Choosing operators to bound an observable: 4 electrons in 4 orbitals of the anion O=[C-]S

The anion CHOS⁻ (SMILES O=[C-]S). It lies in the xy plane. Bond lengths in Å: O–C 1.19; C–S 2.14. We keep 4 electrons in 4 localized RHF/cc-pVDZ orbitals, and freeze the other 28. Filled in the mean field: 1 = π(O–C), 2 = πz(O–C). Empty: 3 = πz*(O–C), 4 = σ*(O–C–S).

Let a_p and b_p remove an up and a down electron from orbital p, and E_pq = a_p†a_q + b_p†b_q. Then H = Σ h_pq E_pq + ½ Σ (pq|rs) (E_pq E_rs − δ_qr E_ps) is defined by these rounded integrals, with h_pq = h_qp and (pq|rs) = (qp|rs) = (rs|pq). Any others are set to zero. That can drop small repulsion integrals, apart from their mean field, which we add to h. With that and the rounding, this H is only a model of the active space. Energies are in millihartree.
h11 = −2203, h22 = −2128, h33 = −1351, h44 = −1088, h14 = −269, h23 = −348
(11|11) = 698, (11|22) = 598, (11|33) = 470, (11|44) = 428, (22|22) = 625, (22|33) = 505, (22|44) = 417, (33|33) = 560, (33|44) = 487, (44|44) = 527
(12|12) = 29, (13|13) = 12, (14|14) = 80, (23|23) = 132, (24|24) = 9, (34|34) = 23
(11|14) = 120, (11|23) = 125, (22|14) = 78, (22|23) = 110, (33|14) = −7, (33|23) = −25, (44|14) = −41, (44|23) = −45
(12|13) = 12, (12|24) = 6, (12|34) = 13, (13|24) = 10, (13|34) = −3, (14|23) = 83, (24|34) = −7

E₀ is the lowest energy of this finite-basis H for 4 electrons with total spin 0. ⟨H⟩ is linear in the moments γ_pq = ⟨E_pq⟩ and Γ(pq|rs) = ⟨E_pq E_rs⟩ − δ_qr γ_ps, the spin-free one- and two-electron reduced density matrices (RDMs). As H is real, we can take the state to be real, with γ_pq = γ_qp and Γ(pq|rs) = Γ(rs|pq) = Γ(qp|sr). Minimizing ⟨H⟩ over all values of the moments that meet a chosen set of necessary conditions is a semidefinite program, and gives a lower bound (the variational 2-RDM method, or bootstrap).

Our operators are the excitations E_pq, the triplet excitations M_pq = √6 b_p†a_q, the singlet pairs S_pq = b_q a_p + b_p a_q, the triplet pairs T_pq = √6 a_q a_p, the hole pairs S† and T†, and c_p = √2 a_p and c†. The square roots only clear fractions. Averaging a state over all directions of its spin leaves γ and Γ unchanged, so we always do so, for trial states too. Then γ and Γ determine the averages of our operators' products. Normal ordering gives
⟨E_pq†E_rs⟩ = δ_pr γ_qs + Γ(qp|rs)
⟨M_pq†M_rs⟩ = 3δ_pr γ_qs − Γ(qp|rs) − 2Γ(qs|rp)
⟨S_pq†S_rs⟩ = Γ(pr|qs) + Γ(ps|qr)
For holes, add 2δ_pq w_rs + 2δ_rs w_pq − δ_ps w_rq − δ_rq w_ps to each Γ(pq|rs), where w = δ − γ.

The N-representability conditions that we impose are:
- Sum rules, two for the number of electrons and one for the total spin: Σ γ_pp = 4, Σ_r Γ(pq|rr) = 3γ_pq and Σ_r Γ(pr|rq) = 0.
- Box bounds: 0 ≤ γ_pp ≤ 2, 0 ≤ Γ(pp|qq) ≤ 4, and any other γ is within ±1 and Γ within ±2.
- ⟨A†A⟩ ≥ 0 for each single operator A above.
- The square O†O has ⟨O†O⟩ ≥ 0 for every real combination O of the operators in a chosen basis, so that their moment matrix ⟨A†B⟩ is positive semidefinite. It has a block for each type of operator, and the constant 1 counts as type E. Complete blocks give the P (S, T), Q (S†, T†) and G (E, M) conditions.

This H is small enough to diagonalize, so we do that first. To make a trial state, we take the main kets of the exact lowest state, and optimize and round their amplitudes. This trial state, which we don't normalize, gives an upper bound. In its kets, pq creates the singlet pair a_p†b_q† + a_q†b_p†, and pp creates a_p†b_p†.
ψ = 200|11 22⟩ − 24|11 33⟩ − 12|22 44⟩ − 11|14 23⟩ − 7|14 22⟩ − 6|11 23⟩ − 4|14 33⟩ − 3|23 44⟩ + 2|12 34⟩
Its energy is U ≈ −5044.968, and its correlation energy, counted from its first ket, is 40. The orbitals hold 1.97, 1.95, 0.05 and 0.03 electrons. By the gap we mean U minus the lower bound, and by a gain or loss a rise or fall of the lower bound. We also solve with complete blocks beforehand, and use that bound and E₀ to judge our progress and decide when to stop.

We want to bound X = −0.25Γ(11|44) − 0.5Γ(14|41) in the lowest state with this number and spin. It is the correlation of the spins in orbitals 1 and 4, ⟨s_1·s_4⟩, and is −0.0127 in ψ. That lowest state has ⟨H⟩ ≤ U, so we add that to the conditions, and find the least and the greatest X that they allow. We start from 41 operators, and drop 13 that add little to the energy's bound. That gives this basis:
Block E: 1, E11, E14, E22, E23, E32, E33, E41
Block M: M14, M23, M32, M33, M41, M44
Block S: all but S12, S13, S24 and S34
Block S†: all but S12†, S13†, S24† and S34†
Block T†: T14†, T23†

We first find the interval that complete blocks allow, so that we can stop if ours gets nearly as narrow. At each step we look for single operators or groups of up to three that would rule out the solution at either end, and shortlist them by cheap estimates that use ψ. We try each candidate by solving for both ends again, and keep the one that narrows the interval most per operator. Those that we show or work through are picked afterwards: the winner, the best for each end and for the energy, and a sample that favours the better ones. We give each with the lowest eigenvalue that its block would have at each end's solution, and with what it would gain for the energy's own lower bound. The ends are rounded outwards, and their rises and falls follow from the rounded ends. Choices are made before rounding, and ties or very near ties are broken arbitrarily. Gains, losses and computed bounds follow from the rounded gaps, so a very small gain or loss shows as zero. Moments, matrix entries, weights and other diagnostics are each rounded from unrounded values, so they can disagree in the last digits, or show as zero when small. Numbers are computed in floating point unless they are called proved. Proved bounds are also rounded outwards, and the proof rounds U up. By the minimizer we mean the optimal moments, taken near their analytic centre if they aren't unique.

Step 1. Now −0.0412 ≤ X ≤ 0.0002, and the gap is 5.66. We try 12 candidates, and show 7.
The solution with the least X has Γ(11|22) = 3.73 (3.88 in ψ) and Γ(14|23) = −0.38 (−0.23 in ψ; coefficient 166 in ⟨H⟩, counting every term with this moment). For A = S12† and B = S34†,
⟨A†A⟩ = 2 − γ11 − γ22 + Γ(11|22) + Γ(12|21) = 0
⟨A†B⟩ = Γ(13|24) + Γ(14|23) = −0.31, ⟨B†B⟩ = 2 − γ33 − γ44 + Γ(33|44) + Γ(34|43) = 1.87
So O = A + 0.2B has ⟨O†O⟩ = −0.049, against 0.033 in ψ.
add | eigenvalue at the least X | at the greatest | rise of the least X | fall of the greatest | gain for the energy
M13, M24 | −0.12 | −0.00019 | 0.0036 | 0.0000 | 0.56
M13, M24, M31 | −0.15 | −0.090 | 0.0095 | 0.0029 | 2.17
M13, M42 | −0.083 | −0.046 | 0.0059 | 0.0026 | 1.84
M22 | 0 | −0.00029 | 0.0000 | 0.0000 | 0.00
M24, M31 | −0.083 | −0.046 | 0.0073 | 0.0029 | 1.87
S12, S34 | −0.050 | −0.059 | 0.0108 | 0.0046 | 3.14
S12†, S34† | −0.050 | −0.059 | 0.0111 | 0.0047 | 3.19
We keep S12† and S34†.

Step 2. Now −0.0301 ≤ X ≤ −0.0045, and the gap is 2.468. We try 12 candidates, and show 10.
The solution with the least X has Γ(11|22) = 3.80 (3.88 in ψ) and Γ(12|31) = 0.00 (0.04 in ψ; coefficient 24 in ⟨H⟩). For A = S12† and B = S13†,
⟨A†A⟩ = 2 − γ11 − γ22 + Γ(11|22) + Γ(12|21) = 0.017
⟨A†B⟩ = −γ23 + Γ(11|23) + Γ(12|31) = −0.032, ⟨B†B⟩ = 2 − γ11 − γ33 + Γ(11|33) + Γ(13|31) = 0.029
So O = A + 0.8B has ⟨O†O⟩ = −0.016, against 0.0071 in ψ.
add | at the least | at the greatest | rise | fall | energy
E13, E24 | −0.031 | −0.0074 | 0.0035 | 0.0003 | 0.555
E13, E24, E31 | −0.034 | −0.0080 | 0.0038 | 0.0005 | 0.629
E13, E24, E42 | −0.034 | −0.0074 | 0.0053 | 0.0004 | 0.773
M11 | −0.0068 | −0.0044 | 0.0003 | 0.0002 | 0.010
M13, M24, M31 | −0.078 | −0.012 | 0.0033 | 0.0002 | 0.462
S12, S13, S34 | −0.012 | −0.014 | 0.0013 | 0.0008 | 0.236
S12, S34 | −0.0067 | −0.010 | 0.0003 | 0.0006 | 0.013
S13† | −0.013 | −0.0049 | 0.0016 | 0.0007 | 0.316
S13†, S24† | −0.013 | −0.0078 | 0.0024 | 0.0011 | 0.422
S24† | −0.0040 | −0.0040 | 0.0008 | 0.0004 | 0.216
We keep S13†, which puts a singlet pair into π(O–C) and πz*(O–C).

Step 3. Now −0.0285 ≤ X ≤ −0.0052, and the gap is 2.152. We try 9 candidates, and show 7.
The solution with the least X has Γ(13|42) = −0.031 (0.000 in ψ; coefficient 20 in ⟨H⟩), Γ(24|42) = −0.046 (−0.020 in ψ; coefficient 9 in ⟨H⟩), γ33 = 0.057, γ44 = 0.046 and Γ(13|31) = −0.057. For O = E13 + E24,
⟨O†O⟩ = [γ33 + Γ(13|31)] + [γ44 + Γ(24|42)] + 2Γ(13|42) = 0.000 + 0.000 − 0.062 = −0.062, against 0.010 in ψ.
add | at the least | at the greatest | rise | fall | energy
E13, E24 | −0.031 | −0.0080 | 0.0036 | 0.0004 | 0.542
E13, E24, E34 | −0.035 | −0.011 | 0.0048 | 0.0010 | 0.809
E13, E24, E42 | −0.034 | −0.0080 | 0.0054 | 0.0005 | 0.725
M11 | −0.0024 | −0.0024 | 0.0002 | 0.0001 | 0.022
M22 | −0.0023 | −0.0022 | 0.0002 | 0.0001 | 0.022
S12, S13, S34 | −0.0048 | −0.011 | 0.0006 | 0.0005 | 0.101
S24† | −0.0066 | −0.0033 | 0.0008 | 0.0004 | 0.106
We keep E13 and E24.

Step 4. Now −0.0249 ≤ X ≤ −0.0056, and the gap is 1.610. We try 17 candidates, and show 8.
The solution with the least X has Γ(14|41) = 0.033 (0.017 in ψ; coefficient 80 in ⟨H⟩) and γ11 = 1.959 (1.975 in ψ). For A = M11 and B = M44,
⟨A†A⟩ = 3γ11 − 3Γ(11|11) = 0.097
⟨A†B⟩ = −Γ(11|44) − 2Γ(14|41) = −0.0993, ⟨B†B⟩ = 3γ44 − 3Γ(44|44) = 0.094
So O = A + B has ⟨O†O⟩ = −0.0076, against 0.0023 in ψ.
add | at the least | at the greatest | rise | fall | energy
E12 | −0.0057 | −0.0037 | 0.0014 | 0.0002 | 0.226
E31 | −0.0093 | −0.0029 | 0.0016 | 0.0002 | 0.190
E31, E42, E43 | −0.016 | −0.0039 | 0.0026 | 0.0003 | 0.312
E34 | −0.0068 | −0.0038 | 0.0012 | 0.0006 | 0.267
E42 | −0.0091 | −0.00088 | 0.0018 | 0.0001 | 0.183
M11 | −0.0042 | −0.00058 | 0.0003 | 0.0001 | 0.023
S24† | −0.0058 | −0.0028 | 0.0007 | 0.0004 | 0.115
T12, T13, T34 | −0.020 | 0.0010 | 0.0022 | 0.0000 | 0.139
We keep E42, which moves an electron from πz(O–C) to σ*(O–C–S).

Step 5. Now −0.0231 ≤ X ≤ −0.0057, and the gap is 1.427. We try 16 candidates, and show 7.
The solution with the least X has Γ(14|22) = −0.20 (−0.12 in ψ; coefficient 156 in ⟨H⟩) and Γ(11|22) = 3.84 (3.88 in ψ). For A = S12†, B = S24† and C = S34†,
⟨A†A⟩ = 2 − γ11 − γ22 + Γ(11|22) + Γ(12|21) = 0.0199
⟨A†B⟩ = −γ14 + Γ(12|24) + Γ(14|22) = −0.019, ⟨B†B⟩ = 2 − γ22 − γ44 + Γ(22|44) + Γ(24|42) = 0.031
⟨A†C⟩ = Γ(13|24) + Γ(14|23) = −0.194, ⟨B†C⟩ = −γ23 + Γ(23|44) + Γ(24|43) = 0.03, ⟨C†C⟩ = 2 − γ33 − γ44 + Γ(33|44) + Γ(34|43) = 1.92
So O = A + 0.4B + 0.1C has ⟨O†O⟩ = −0.0075, against 0.0038 in ψ.
add | at the least | at the greatest | rise | fall | energy
E12 | −0.0035 | −0.0035 | 0.0011 | 0.0001 | 0.224
E12, E21, E43 | −0.0049 | −0.011 | 0.0015 | 0.0012 | 0.398
E12, E43 | −0.0049 | −0.010 | 0.0014 | 0.0009 | 0.358
E21 | −0.0018 | −0.00017 | 0.0001 | 0.0000 | 0.015
E34 | −0.0055 | −0.0036 | 0.0005 | 0.0006 | 0.185
M22 | −0.0058 | −0.0010 | 0.0003 | 0.0001 | 0.053
S24† | −0.0078 | −0.0030 | 0.0011 | 0.0004 | 0.178
We keep S24†, which puts a singlet pair into πz(O–C) and σ*(O–C–S).

Step 6. Now −0.0220 ≤ X ≤ −0.0061, and the gap is 1.249. We try 15 candidates, and show 8.
The solution with the least X has γ23 = −0.015 (−0.036 in ψ; coefficient −696 in ⟨H⟩) and Γ(13|31) = −0.049 (−0.041 in ψ; coefficient 12 in ⟨H⟩). For A = E13, B = E12 and C = E42,
⟨A†A⟩ = γ33 + Γ(13|31) = 0.0043
⟨A†B⟩ = γ23 + Γ(12|31) = 0.0137, ⟨B†B⟩ = γ22 + Γ(12|21) = 0.034
⟨A†C⟩ = Γ(13|24) = 0.091, ⟨B†C⟩ = Γ(12|24) = 0.10, ⟨C†C⟩ = γ22 + Γ(24|42) = 1.91
So O = A − 0.3B − 0.03C has ⟨O†O⟩ = −0.0028, against 0.00007 in ψ.
add | at the least | at the greatest | rise | fall | energy
E12 | −0.0025 | −0.0031 | 0.0009 | 0.0004 | 0.235
E12, E34, E43 | −0.010 | −0.0071 | 0.0017 | 0.0008 | 0.347
E12, E43 | −0.0042 | −0.0057 | 0.0015 | 0.0006 | 0.295
E21, E31 | −0.0070 | −0.0020 | 0.0009 | 0.0002 | 0.142
E34 | −0.0042 | −0.0033 | 0.0002 | 0.0006 | 0.123
E34, E43 | −0.0089 | −0.0046 | 0.0012 | 0.0006 | 0.213
E43 | −0.0039 | −0.0010 | 0.0009 | 0.0001 | 0.110
M22 | −0.0051 | −0.00034 | 0.0002 | 0.0000 | 0.028
We keep E12, which moves an electron from πz(O–C) to π(O–C).

Step 7. Now −0.02109 ≤ X ≤ −0.00652, and the gap is 1.014. We try 13 candidates, and show 8.
The solution with the least X has Γ(12|31) = 0.029 (0.044 in ψ; coefficient 24 in ⟨H⟩) and Γ(12|34) = −0.037 (−0.029 in ψ; coefficient 26 in ⟨H⟩). For A = E13, B = E43, C = E12 and D = E42,
⟨A†A⟩ = γ33 + Γ(13|31) = 0.0057
⟨A†B⟩ = Γ(13|34) = −0.0139, ⟨B†B⟩ = γ33 + Γ(34|43) = 0.046
⟨A†C⟩ = γ23 + Γ(12|31) = 0.0099, ⟨B†C⟩ = Γ(12|34) = −0.0369, ⟨C†C⟩ = γ22 + Γ(12|21) = 0.031
⟨A†D⟩ = Γ(13|24) = 0.094, ⟨B†D⟩ = γ23 + Γ(24|43) = −0.028, ⟨C†D⟩ = Γ(12|24) = 0.095, ⟨D†D⟩ = γ22 + Γ(24|42) = 1.92
So O = A + 0.7B + 0.6C − 0.07D has ⟨O†O⟩ = −0.0082, against 0.0018 in ψ.
add | at the least | at the greatest | rise | fall | energy
E21 | −0.0019 | −0.0011 | 0.00004 | 0.00013 | 0.017
E21, E31 | −0.0058 | −0.0021 | 0.00063 | 0.00028 | 0.078
E21, E34, E43 | −0.010 | −0.010 | 0.00146 | 0.00075 | 0.248
E31 | −0.0027 | −0.0015 | 0.00015 | 0.00019 | 0.036
E34 | −0.0021 | −0.0016 | 0.00006 | 0.00030 | 0.019
E43 | −0.0048 | −0.0050 | 0.00061 | 0.00021 | 0.060
M11 | −0.0036 | −0.0021 | 0.00023 | 0.00024 | 0.039
S12, S34 | 0 | −0.0032 | 0.00000 | 0.00014 | 0.000
We keep E43, which moves an electron from πz*(O–C) to σ*(O–C–S).

Step 8. Now −0.02048 ≤ X ≤ −0.00673, and the gap is 0.954. We try 11 candidates, and show 6.
The solution with the least X has Γ(24|42) = −0.032 (−0.020 in ψ; coefficient 9 in ⟨H⟩). For A = E24, B = E34, C = E31 and D = E42,
⟨A†A⟩ = γ44 + Γ(24|42) = 0.0039
⟨A†B⟩ = Γ(24|43) = −0.0108, ⟨B†B⟩ = γ44 + Γ(34|43) = 0.031
⟨A†C⟩ = Γ(13|24) = 0.096, ⟨B†C⟩ = γ14 + Γ(13|34) = −0.09, ⟨C†C⟩ = γ11 + Γ(13|31) = 1.92
⟨A†D⟩ = Γ(24|24) = −0.051, ⟨B†D⟩ = Γ(24|34) = 0.00, ⟨C†D⟩ = Γ(13|42) = 0.00, ⟨D†D⟩ = γ22 + Γ(24|42) = 1.92
So O = A + 0.2B − 0.04C + 0.03D has ⟨O†O⟩ = −0.0037, against 0.0019 in ψ.
add | at the least | at the greatest | rise | fall | energy
E21 | −0.00016 | −0.0019 | 0.00000 | 0.00029 | 0.025
E31 | −0.0031 | −0.0017 | 0.00029 | 0.00029 | 0.078
E31, E34 | −0.0048 | −0.0025 | 0.00104 | 0.00059 | 0.205
E34 | −0.0029 | −0.0014 | 0.00018 | 0.00026 | 0.052
S12, S13, S34 | −0.00010 | −0.0037 | 0.00000 | 0.00020 | 0.000
S12, S24, S34 | −0.0013 | −0.0052 | 0.00014 | 0.00029 | 0.024
We keep E31 and E34.

Step 9. Now −0.01944 ≤ X ≤ −0.00732, and the gap is 0.749. We try 8 candidates, and show 6.
The solution with the least X has Γ(12|34) = −0.035 (−0.029 in ψ; coefficient 26 in ⟨H⟩) and γ11 = 1.965 (1.975 in ψ). For A = E34, B = E21 and C = E31,
⟨A†A⟩ = γ44 + Γ(34|43) = 0.02788
⟨A†B⟩ = Γ(12|34) = −0.03474, ⟨B†B⟩ = γ11 + Γ(12|21) = 0.0454
⟨A†C⟩ = γ14 + Γ(13|34) = −0.086, ⟨B†C⟩ = Γ(12|31) = 0.032, ⟨C†C⟩ = γ11 + Γ(13|31) = 1.92
So O = A + 0.7B + 0.03C has ⟨O†O⟩ = −0.00060, against 0.00077 in ψ.
add | at the least | at the greatest | rise | fall | energy
E21 | −0.0017 | −0.0024 | 0.00039 | 0.00031 | 0.092
M11 | −0.00017 | −0.00066 | 0.00003 | 0.00005 | 0.003
M12, M13, M42 | 0 | −0.0012 | 0.00000 | 0.00004 | 0.000
M22 | −0.00014 | −0.0010 | 0.00003 | 0.00005 | 0.003
S12, S13, S34 | −0.00073 | −0.0033 | 0.00006 | 0.00013 | 0.001
S12, S24, S34 | −0.00033 | −0.0039 | 0.00001 | 0.00015 | 0.001
We keep E21, which moves an electron from π(O–C) to πz(O–C).

We have added 12 operators. We stop here, because little is left to gain in this way. A greedy search for the energy's bound, in which we allow larger groups, would have added the same ones.
basis | least X | greatest X | energy's gap
chosen for X | −0.0191 | −0.0076 | 0.657
complete | −0.0191 | −0.0078 | 0.649

For a proof, we bound H + fX from below with our basis, where 1/|f| is about the multiplier of the energy condition at each end. The certificates, rounded to rational numbers and verified in exact arithmetic, prove that in every state with this number and spin:
⟨H⟩ + 190X ≥ −5048.588, so ⟨H⟩ ≤ −5044.968 gives X ≥ −0.0191.
⟨H⟩ − 280X ≥ −5042.830, so ⟨H⟩ ≤ −5044.968 gives X ≤ −0.0076.
So we have proved −0.0191 ≤ X ≤ −0.0076 in the lowest state of this H with this number and spin. The exact state from our earlier diagonalization has X ≈ −0.0127.